Lattice gas on the Shastry–Sutherland lattice, with V₁, V₂ and W

The infinite Shastry–Sutherland lattice has sites (1,−2), (−2,−1), (2,1), (−1,2), repeated with periods (6,0) and (0,6), with metric R² = x² + y². Each site has an occupation n = 0 or 1, and H = Σ V nᵢnⱼ + Σ W nᵢnⱼnₖ, counting each pair once, with couplings labelled by symmetry class. W acts on every image of the right triangle (1,−2), (2,1), (−1,2) (2 per site).

class | R² | example | pairs per site
1 | 8 | (4,−1) to (2,1) | 1/2
2 | 10 | (2,1) to (−1,2) | 2

Bound the least energy per site E₀ at each density θ from 0 to 1, for (V₁, V₂, W) = (3, 1, 1), (5, 4, 2), (−3, 2, 1), (12, 7, −4), (10, 6, −1), (2, 2, −1), (−4, 2, −1), (12, −3, −1) and (20, −15, 3).

With spatial averages θ = ⟨n⟩, P = ⟨nᵢnⱼ⟩ and T = ⟨nᵢnⱼnₖ⟩, the energy per site is E = (1/2)V₁P₁ + 2V₂P₂ + 2WT. An inequality that holds in every state of a small cluster can be averaged over all the cluster's symmetry images. That makes it a linear constraint on these moments in any configuration, periodic or not. Below, a, b, c, … are the values on a cluster's sites, in order, and brackets give the classes of their pairs. Coexisting domains of two structures attain the chord between their points (θ, E). Kanamori's method proves a chord to be E₀ by writing E minus the chord as a sum of nonnegative terms.

For (3, 1, 1), E = (3/2)P₁ + 2P₂ + 2T. A search of periodic cells suggests these structures, with moments (θ, P₁, P₂, T):
I: the empty lattice; (0, 0, 0, 0); E = 0
II: particles only where y ≡ 1, 5 mod 9 (12-site cell); (1/3, 0, 0, 0); E = 0
III: particles only where y ≡ 2 mod 3 (4-site cell); (1/2, 0, 1/4, 0); E = 1/2
IV: vacancies only where y ≡ 1, 5 mod 9 (12-site cell); (2/3, 1/3, 1/3, 1/6); E = 3/2
V: vacancies only where x + y ≡ 1 mod 3 (4-site cell); (3/4, 1/2, 1/2, 1/4); E = 9/4
VI: the full lattice; (1, 1, 1, 1); E = 11/2

Chord I–II is exact, as E = (3/2)P₁ + 2P₂ + 2T ≥ 0.
On the triangle a (2,1), b (−1,2), c (1,4) [bc in class 1; ab, ac in 2], the integer N = a+b+c has ⟨N⟩ = 3θ and ⟨N²⟩ = 3θ + 2P₁ + 4P₂, so (N−1)(N−2) ≥ 0 gives L₁ = 1 − 3θ + P₁ + 2P₂ ≥ 0.
Chord II–III is exact, as E − (3θ − 1) = L₁ + (1/2)P₁ + 2T ≥ 0.
On (4,−1), (2,1) [in class 1], L₂ = ⟨(1−a)(1−b)⟩ = 1 − 2θ + P₁ ≥ 0.
On the square a (1,−2), b (−2,−1), c (2,1), d (−1,2), add these lines, whose means follow the arrows:
  −(a + b + c + d) → −4θ
  abc + abd + acd + bcd → 4T
Over 2⁴ states the least sum is −2, so L₃ = 1 − 2θ + 2T ≥ 0.
Chord III–IV is exact, as E − (6θ − 5/2) = L₁ + (1/2)L₂ + L₃ ≥ 0.
On (2,1), (−1,2) [in class 2], L₄ = ⟨(1−a)(1−b)⟩ = 1 − 2θ + P₂ ≥ 0.
Chord IV–V is exact, as E − (9θ − 9/2) = (3/2)L₂ + L₃ + 2L₄ ≥ 0.
On (1,−2), (2,1), (−1,2) [ab, bc in class 2; abc in T], L₅ = ⟨b(1−a)(1−c)⟩ = θ − 2P₂ + T ≥ 0.
Chord V–VI is exact, as E − (13θ − 15/2) = (3/2)L₂ + 6L₄ + 2L₅ ≥ 0.

So at chemical potential μ the ground state has θ = 1/3 for 0 < μ < 3, θ = 1/2 for 3 < μ < 6, θ = 2/3 for 6 < μ < 9 and θ = 3/4 for 9 < μ < 13. A linear program at fixed θ also bounds E₀, starting from the range that the one-site moment leaves each term alone (Fréchet's inequalities). The table gives its bound at the θ of II, III, IV and V as larger clusters are admitted, and the worst gap there, relative to the 35/54 by which IV beats a random arrangement with the same θ, which has E = 58/27.

θ | 1/3 | 1/2 | 2/3 | 3/4 | gap
each term alone (Fréchet) | 0 | 0 | 7/6 | 9/4 | 77%
plus L on ≤ 3 sites | 0 | 1/2 | 7/6 | 9/4 | 51%
plus L on ≤ 4 sites | 0 | 1/2 | 3/2 | 9/4 | 0

For (5, 4, 2), E = (5/2)P₁ + 8P₂ + 4T. The candidates are:
I: θ = 0, E = 0
II: θ = 1/3, E = 0
VII: particles only where x ≡ 1 mod 2 (4-site cell); (1/2, 1/2, 0, 0); E = 5/4
IV: θ = 2/3, E = 25/6
V: θ = 3/4, E = 25/4
VI: θ = 1, E = 29/2

Chord I–II is exact, as E = (5/2)P₁ + 8P₂ + 4T ≥ 0.
Chord II–VII is exact, as E − ((15/2)θ − 5/2) = (5/2)L₁ + 3P₂ + 4T ≥ 0.
Chord VII–IV is exact, as E − ((35/2)θ − 15/2) = (5/2)L₁ + 2L₃ + 3L₄ ≥ 0.
Chord IV–V is exact, as E − (25θ − 25/2) = (5/2)L₂ + 2L₃ + 8L₄ ≥ 0.
Chord V–VI is exact, as E − (33θ − 37/2) = (5/2)L₂ + 16L₄ + 4L₅ ≥ 0.
So θ = 1/3 for 0 < μ < 15/2, θ = 1/2 for 15/2 < μ < 35/2, θ = 2/3 for 35/2 < μ < 25 and θ = 3/4 for 25 < μ < 33. At θ = 1/2 the linear program's bound, with Fréchet's inequalities always kept, drops from 5/4 to 0 without L₁. No other single L matters there.

For (−3, 2, 1), E = −(3/2)P₁ + 4P₂ + 2T. The candidates are:
I: θ = 0, E = 0
VII: θ = 1/2, E = −3/4
VIII: vacancies only where x + y ≡ 3 mod 12 (8-site cell); (3/4, 3/4, 1/2, 1/4); E = 11/8
VI: θ = 1, E = 9/2

On the sites of L₂, L₆ = ⟨b(1−a)⟩ = θ − P₁ ≥ 0.
Chord I–VII is exact, as E + (3/2)θ = (3/2)L₆ + 4P₂ + 2T ≥ 0.
Chord VII–VIII is exact, as E − ((17/2)θ − 5) = L₃ + 4L₄ + (3/2)L₆ ≥ 0.
Chord VIII–VI is exact, as E − ((25/2)θ − 8) = 8L₄ + 2L₅ + (3/2)L₆ ≥ 0.
So θ = 1/2 for −3/2 < μ < 17/2 and θ = 3/4 for 17/2 < μ < 25/2.

For (12, 7, −4), E = 6P₁ + 14P₂ − 8T. The candidates are:
I: θ = 0, E = 0
II: θ = 1/3, E = 0
IX: particles only where 3x + y ≡ 1, 11 mod 12 (8-site cell); (1/2, 0, 1/4, 1/4); E = 3/2
X: vacancies only where x − y ≡ 1, 11 mod 12 (8-site cell); (3/4, 1/2, 1/2, 1/2); E = 6
VI: θ = 1, E = 12

On (1,−2), (2,1), (−1,2) [ab in class 2; abc in T], L₇ = ⟨ab(1−c)⟩ = P₂ − T ≥ 0.
Chord I–II is exact, as E = 8L₇ + 6P₁ + 6P₂ ≥ 0.
Chord II–IX is exact, as E − (9θ − 3) = 3L₁ + 8L₇ + 3P₁ ≥ 0.
On a (1,−2), b (4,−1), c (2,1), d (−1,2), e (1,4), add:
  −2(a + e) − 3(b + c) → −10θ
  2bc + de → 3P₁
  2(ab + ac) + cd + ce → 6P₂
  be − bd → 0, in a further class 5, with R² = 34
  −2acd → −2T
Over 2⁵ states the least sum is −4, so L₈ = 4 − 10θ + 3P₁ + 6P₂ − 2T ≥ 0.
Chord IX–X is exact, as E − (18θ − 15/2) = (3/2)L₂ + 5L₇ + (3/2)L₈ ≥ 0.
Chord X–VI is exact, as E − (24θ − 12) = 6L₂ + 6L₄ + 8L₇ ≥ 0.
So θ = 1/3 for 0 < μ < 9, θ = 1/2 for 9 < μ < 18 and θ = 3/4 for 18 < μ < 24. At θ = 1/2 the linear program's bound drops from 3/2 to 1/6 without L₇. No other single L matters there.

For (10, 6, −1), E = 5P₁ + 12P₂ − 2T. The candidates are:
I: θ = 0, E = 0
II: θ = 1/3, E = 0
VII: θ = 1/2, E = 5/2
IV: θ = 2/3, E = 16/3
X: θ = 3/4, E = 15/2
VI: θ = 1, E = 15

Chord I–II is exact, as E = 2L₇ + 5P₁ + 10P₂ ≥ 0.
Chord II–VII is exact, as E − (15θ − 5) = 5L₁ + 2L₇ ≥ 0.
On a (1,−2), b (4,−1), c (2,1), d (−1,2), e (5,2), f (1,4), add:
  −(a + d + e + f) − 2(b + c) → −8θ
  bc + df → 2P₁
  ab + ac + be + cd + ce + cf → 6P₂
  −(acd + cef) → −2T
Over 2⁶ states the least sum is −3, so L₉ = 3 − 8θ + 2P₁ + 6P₂ − 2T ≥ 0.
Chord VII–IV is exact, as E − (17θ − 6) = 3L₁ + L₉ ≥ 0.
Chord IV–X is exact, as E − (26θ − 12) = 3L₂ + 6L₄ + L₉ ≥ 0.
Chord X–VI is exact, as E − (30θ − 15) = 5L₂ + 10L₄ + 2L₇ ≥ 0.
So θ = 1/3 for 0 < μ < 15, θ = 1/2 for 15 < μ < 17, θ = 2/3 for 17 < μ < 26 and θ = 3/4 for 26 < μ < 30. At θ = 1/3 the linear program's bound drops from 0 to −1/3 without L₇. No other single L matters there.

For (2, 2, −1), E = P₁ + 4P₂ − 2T. The candidates are:
I: θ = 0, E = 0
II: θ = 1/3, E = 0
VII: θ = 1/2, E = 1/2
X: θ = 3/4, E = 3/2
VI: θ = 1, E = 3

Chord I–II is exact, as E = 2L₇ + P₁ + 2P₂ ≥ 0.
Chord II–VII is exact, as E − (3θ − 1) = L₁ + 2L₇ ≥ 0.
Chord VII–X is exact, as E − (4θ − 3/2) = L₇ + (1/2)L₉ ≥ 0.
Chord X–VI is exact, as E − (6θ − 3) = L₂ + 2L₄ + 2L₇ ≥ 0.
So θ = 1/3 for 0 < μ < 3, θ = 1/2 for 3 < μ < 4 and θ = 3/4 for 4 < μ < 6. At θ = 1/2 the linear program's bound drops from 1/2 to 1/6 without L₇. No other single L matters there.

For (−4, 2, −1), E = −2P₁ + 4P₂ − 2T. The candidates are:
I: θ = 0, E = 0
VII: θ = 1/2, E = −1
VI: θ = 1, E = 0

Chord I–VII is exact, as E + 2θ = 2L₆ + 2L₇ + 2P₂ ≥ 0.
Chord VII–VI is exact, as E − (2θ − 2) = 2L₄ + 2L₆ + 2L₇ ≥ 0.
So θ = 1/2 for −2 < μ < 2. At θ = 1/2 the linear program's bound drops from −1 to −4/3 without L₇. No other single L matters there.

For (12, −3, −1), E = 6P₁ − 6P₂ − 2T. The candidates are:
I: θ = 0, E = 0
IX: θ = 1/2, E = −2
VI: θ = 1, E = −2

On the sites of L₁, (b+c−a)(b+c−a−1) ≥ 0 gives L₁₀ = θ + P₁ − 2P₂ ≥ 0.
Chord I–IX is exact, as E + 4θ = 2L₇ + 4L₁₀ + 2P₁ ≥ 0.
Chord IX–VI is exact, as E + 2 = 2L₂ + 2L₇ + 4L₁₀ ≥ 0.
So θ = 1/2 for −4 < μ < 0. At θ = 1/2 the linear program's bound drops from −2 to −11/5 without L₇ and −4 without L₁₀. No other single L matters there.

For (20, −15, 3), E = 10P₁ − 30P₂ + 6T. The candidates are:
I: θ = 0, E = 0
III: θ = 1/2, E = −15/2
VI: θ = 1, E = −14

Chord I–III is exact, as E + 15θ = 6L₅ + 9L₁₀ + P₁ ≥ 0.
Chord III–VI is exact, as E − (−13θ − 1) = L₂ + 6L₅ + 9L₁₀ ≥ 0.
So θ = 1/2 for −15 < μ < −13. At θ = 1/2 the linear program's bound drops from −15/2 to −10 without L₅ and −12 without L₁₀. No other single L matters there.

The searches whose results were kept took 0.6 s.